The order of the low levels of LiHeH₂⁵⁺ (line with spacings R, 3R/2 and R, R = 1.25 bohr)

Two electrons move in the continuum around fixed nuclei: He, H(1), Li and H(2) lie on a line in that order, with spacings R, 3R/2 and R, where R = 1.25. In atomic units Ĥ = h₁ + h₂ + 1/r₁₂, with h = −∇²/2 − 2/r_He − 1/r_H(1) − 3/r_Li − 1/r_H(2). Energies omit the nuclear repulsion, 2/1.25 + 3/1.25 + 3/1.875 + 1/3.125 + 6/3.125 + 2/4.375 ≈ 8.297. The point group is C∞v, of whose rotations about the z axis only multiples of 45° are used to sort the states. Levels are numbered 1¹Σ⁺, 2¹Σ⁺, … in each sector. How much of their order can be proved?

Bounds are rounded outwards (lower ones down, upper ones up). Gaps come from the printed numbers.

The states of h below −1.48 are counted by the eigenvalues above 1 of its Birman–Schwinger kernel. Expanding that in 1540 Sturmians, with a bound on the rest, shows that eigenvalue number 19 is at most 0.975, so there are only 18: 8×σ + 4×π + δ. Gaussian orbitals |i⟩ approximate those, and 4×σ + 2×π more allow for correlation. Bounds on their residuals prove h ≥ Σ eᵢ|i⟩⟨i| − 1.48(1 − P), where P projects on all 26. These are the main ones used below, with their radius about the centre of charge, their mean inverse distance from each kind of centre (which shows where they sit) and their e:

orbital | √⟨r²⟩ | ⟨1/r_He⟩ | ⟨1/r_H(1)⟩ | ⟨1/r_Li⟩ | ⟨1/r_H(2)⟩ | e
1σ | 1.15 | 0.32 | 0.53 | 3.00 | 0.81 | −6.480
2σ | 1.95 | 1.70 | 1.09 | 0.40 | 0.26 | −4.161
3σ | 1.73 | 0.77 | 0.84 | 0.75 | 0.70 | −3.334
4σ | 2.17 | 0.46 | 0.56 | 0.91 | 1.07 | −2.989
1π | 1.7 | 0.34 | 0.52 | 0.84 | 0.57 | −2.806
5σ | 2.1 | 0.53 | 0.77 | 0.63 | 0.46 | −2.241
2π | 2.2 | 0.58 | 0.62 | 0.47 | 0.37 | −2.230

Without repulsion a configuration has its bare energy, the sum of its e. A state with an electron outside P is only known to lie above −6.480 − 1.48 = −7.960, a ceiling on every bound from these orbitals. Bazley's projection restores part of the repulsion: by Cauchy–Schwarz, 1/r₁₂ is at least the operator that is (Q r₁₂ Q)⁻¹ on a set Q of configurations and 0 elsewhere, so that replacement lowers every level. Here Q holds all 676 products, and the true Ĥ in the same space gives upper bounds (18 s). Each gap is relative to the level's distance below the one-electron ion at −6.477.

level | leading configuration (uncertified) | its bare energy | lower | upper | gap
1¹Σ⁺ | (1σ)² 96% | −6.480 − 6.480 = −12.960 | −11.385 | −11.225 | 3.4%
1³Σ⁺ | 1σ 2σ 98% | −6.480 − 4.161 = −10.641 | −10.269 | −10.260 | 0.24%
2¹Σ⁺ | 1σ 2σ 98% | −6.480 − 4.161 = −10.641 | −10.264 | −10.253 | 0.29%
2³Σ⁺ | 1σ 3σ 91% | −6.480 − 3.334 = −9.814 | −9.205 | −9.188 | 0.63%
3¹Σ⁺ | 1σ 3σ 88% | −6.480 − 3.334 = −9.814 | −9.152 | −9.121 | 1.2%
3³Σ⁺ | 1σ 4σ 92% | −6.480 − 2.989 = −9.469 | −8.814 | −8.790 | 1.0%
4¹Σ⁺ | 1σ 4σ 86% | −6.480 − 2.989 = −9.469 | −8.695 | −8.626 | 3.2%
1³Π | 1σ 1π 88% | −6.480 − 2.806 = −9.286 | −8.626 | −8.607 | 0.89%
1¹Π | 1σ 1π 78% | −6.480 − 2.806 = −9.286 | −8.584 | −8.553 | 1.5%
2³Π | 1σ 2π 86% | −6.480 − 2.230 = −8.710 | −8.272 | −8.247 | 1.4%
2¹Π | 1σ 2π 76% | −6.480 − 2.230 = −8.710 | −8.246 | −8.206 | 2.3%
4³Σ⁺ | 1σ 5σ 86% | −6.480 − 2.241 = −8.721 | −8.229 | −8.201 | 1.6%
5¹Σ⁺ | 1σ 5σ 74% | −6.480 − 2.241 = −8.721 | −8.210 | −8.174 | 2.1%

The same calculation puts every other level at −7.971 or above, so exactly 5·1 + 2·2 + 4·3 + 2·6 = 33 states lie lower, counting each level's spin and spatial degeneracy. The proved order is 1¹Σ⁺ < {1³Σ⁺, 2¹Σ⁺} < 2³Σ⁺ < 3¹Σ⁺ < 3³Σ⁺ < {4¹Σ⁺, 1³Π} < 1¹Π < 2³Π < {2¹Π, 4³Σ⁺, 5¹Σ⁺}, with overlapping enclosures in braces.

Separate Temple–Lehmann bounds with correlated Gaussians narrow 1¹Σ⁺ to [−11.2379027, −11.2378706], 1³Σ⁺ to [−10.2607071, −10.2606195] and 1³Π to [−8.61210, −8.60989]. That sharpens the order to 1¹Σ⁺ < {2¹Σ⁺, 1³Σ⁺} < 2³Σ⁺ < 3¹Σ⁺ < 3³Σ⁺ < 4¹Σ⁺ < 1³Π < 1¹Π < 2³Π < {2¹Π, 4³Σ⁺, 5¹Σ⁺}.

Where one configuration makes up at least half of both a triplet and a singlet of the same symmetry, the best of these enclosures test Hund's rule. The means are those of the pure configuration in each spin:

configuration | levels | ⟨r₁₂⟩ | ⟨1/r₁₂⟩ | singlet − triplet | lower level
1σ 2σ | 1³Σ⁺, 2¹Σ⁺ | 2.82, 2.81 | 0.387, 0.397 | [−0.0033805, 0.0077071] | undecided
1σ 3σ | 2³Σ⁺, 3¹Σ⁺ | 1.89, 1.79 | 0.668, 0.780 | [0.036, 0.084] | triplet
1σ 4σ | 3³Σ⁺, 4¹Σ⁺ | 1.78, 1.72 | 0.672, 0.857 | [0.095, 0.188] | triplet
1σ 1π | 1³Π, 1¹Π | 1.61, 1.51 | 0.745, 0.876 | [0.02589, 0.05910] | triplet
1σ 2π | 2³Π, 2¹Π | 2.64, 2.63 | 0.452, 0.477 | [0.001, 0.066] | triplet
1σ 5σ | 4³Σ⁺, 5¹Σ⁺ | 2.21, 2.19 | 0.553, 0.616 | [−0.009, 0.055] | undecided